A local average in the three-state Potts antiferromagnet in a field on the edge-decorated honeycomb lattice

The infinite edge-decorated honeycomb lattice has sites A to E in each cell (x,y). The bonds are A–B, A–C, A–E(0,−1), B–D(−1,0), C–D, D–E and their translates, where a bare letter means cell 0. Each site has a colour a, b or c. δᵢⱼ is 1 for equal colours, uᵢ is 1 for colour a, and both are otherwise 0. The Boltzmann weight has a factor (1/10)^δᵢⱼ for each bond and (2/3)^uᵢ for each site. Bound ⟨uᵢ⟩ on site E, averaged over the lattice's symmetries, in any periodic Gibbs state.

Bounds are rounded outwards (lower ones down, upper ones up), and the gaps between them come from the printed numbers.

Averaging over lattice symmetries and exchanging b and c keeps a state Gibbs. In a Gibbs state any finite set of free sites has Boltzmann probabilities given its boundary (the Dobrushin–Lanford–Ruelle equations), but the boundary's distribution is unknown. So any quantity's average lies between its least and greatest conditional mean, and terms that average to zero by symmetry may be added to it first. The tables give these conditional means, with one boundary state for each distinct row of means, and in each ⟨X⟩ is the wanted average.

Let site 0 = B be free, with the boundary 1 = A, 2 = D(−1,0). Take X = u₀.
boundary | odds a:b:c | X
aa | 1:150:150 | 1/301
ab | 2:3:30 | 2/35
bb | 200:3:300 | 200/503
bc | 20:3:3 | 10/13
X is least at aa, so ⟨X⟩ ≥ 1/301. X is greatest at bc, so ⟨X⟩ ≤ 10/13.

Let sites 0 = A and 1 = B be free, with the boundary 2 = C, 3 = E(0,−1), 4 = D(−1,0). Take X = u₁, Y = (δ₁₂ + δ₁₃)/2 and V = δ₂₃. By symmetry ⟨Y⟩ = ⟨V⟩.
boundary | X | Y | V | X + (1/33)(Y − V) | X − (1/6)(Y − V)
aaa | 0.057 | 0.057 | 1 | 0.028 | 0.214
aab | 3001/5740 | 3001/5740 | 1 | 0.508 | 1383/2296
aba | 0.052 | 0.406 | 0 | 0.064 | −0.016
abb | 0.663 | 0.380 | 0 | 0.675 | 0.600
abc | 0.401 | 0.493 | 0 | 0.416 | 0.319
bba | 0.0285 | 0.6628 | 1 | 0.0183 | 0.085
bbb | 0.432 | 0.100 | 1 | 0.405 | 0.582
bbc | 95/326 | 0.677 | 1 | 0.282 | 0.345
bca | 8/707 | 0.494 | 0 | 0.026 | −0.071
bcb | 0.172 | 0.414 | 0 | 0.185 | 0.103
X + (1/33)(Y − V) is least at bba, so ⟨X⟩ ≥ 0.0183. X − (1/6)(Y − V) is greatest at aab, so ⟨X⟩ ≤ 1383/2296.

Let sites 0 = A, 1 = B and 2 = C be free, with the boundary 3 = E(0,−1), 4 = D(−1,0), 5 = D. Take X = (u₁ + u₂)/2, Y = (δ₀₁ + δ₀₂)/2, V = (δ₁₄ + δ₂₅)/2 and W = u₃. By symmetry ⟨Y⟩ = ⟨V⟩ and ⟨X⟩ = ⟨W⟩.
boundary | X | Y | V | W | X + 22(Y − V) + (17/40)(X − W) | X + (55/2)(Y − V) + (9/17)(X − W)
aaa | 0.0523118 | 0.0783186 | 0.0523118 | 1 | 0.22169 | 0.266
aab | 0.27768 | 0.06277 | 0.04991 | 1 | 0.254 | 0.249
abb | 0.4656 | 0.0297 | 0.0304 | 1 | 0.223 | 0.163
abc | 0.56749 | 0.06057 | 0.06143 | 1 | 0.365 | 0.315
baa | 0.02259 | 0.03282 | 0.02259 | 0 | 0.257 | 0.316
bab | 0.18408 | 0.05703 | 0.05885 | 0 | 0.222 | 0.231
bac | 0.14753 | 0.04064 | 0.03868 | 0 | 0.253 | 0.280
bbb | 0.38224 | 0.07228 | 0.08565 | 0 | 0.251 | 0.217
bbc | 0.39284690 | 0.05939557 | 0.06974182 | 0 | 0.332 | 0.316303
bcc | 0.32354 | 0.02037 | 0.02721 | 0 | 0.311 | 0.307
X + 22(Y − V) + (17/40)(X − W) is least at aaa, so ⟨X⟩ ≥ 0.2216. X + (55/2)(Y − V) + (9/17)(X − W) is greatest at bbc, so ⟨X⟩ ≤ 0.3164.

Using every such identity gives a linear program for the boundary states' probabilities. Each row below adds one set of free sites, which replaces any that it contains. Gaps are relative to |⟨uᵢ⟩ − 1/3|, the distance from random states, which is 0.0622 at the last row's midpoint.
region added | unknowns | ⟨uᵢ⟩ ≥ | ⟨uᵢ⟩ ≤ | gap | time
each single site | 10 | 0.200 | 0.354 | 248% | 0.01 s
A, B | 10 | 0.232 | 0.318 | 138% | 0.01 s
A, B, C | 10 | 0.253 | 0.292 | 63% | <0.01 s
D(−1,0), A, B | 27 | 0.253 | 0.291 | 61% | 0.02 s
E(0,−1), A, B, C | 23 | 0.260 | 0.291 | 50% | 0.02 s
C(−1,0), D(−1,0), A, B, C | 31 | 0.264 | 0.277 | 21% | 0.06 s
C(−1,0), D(−1,0), E(−1,0), A, B, C | 41 | 0.2675 | 0.2748 | 12% | 0.3 s
E(0,−1), C(−1,0), D(−1,0), E(−1,0), A, B, C | 17 | 0.2675 | 0.2748 | 12% | 0.1 s

In row 6, the range is [0.132, 0.515] from one region and its own symmetries alone, [0.260, 0.287] with identities between single sites and [0.264, 0.278] with those between pairs. The largest shifts, in total variation, that each neighbour alone can cause in a site's distribution sum to as much as 3×135/166 ≈ 2.44, so Dobrushin's criterion does not apply. With the weight (1/10)^(δᵢⱼ) changed to w^(δᵢⱼ), row 6 gives [0.258, 0.278] at w = 1/20, [0.268, 0.277] at w = 1/6 and [0.271, 0.276] at w = 1/4.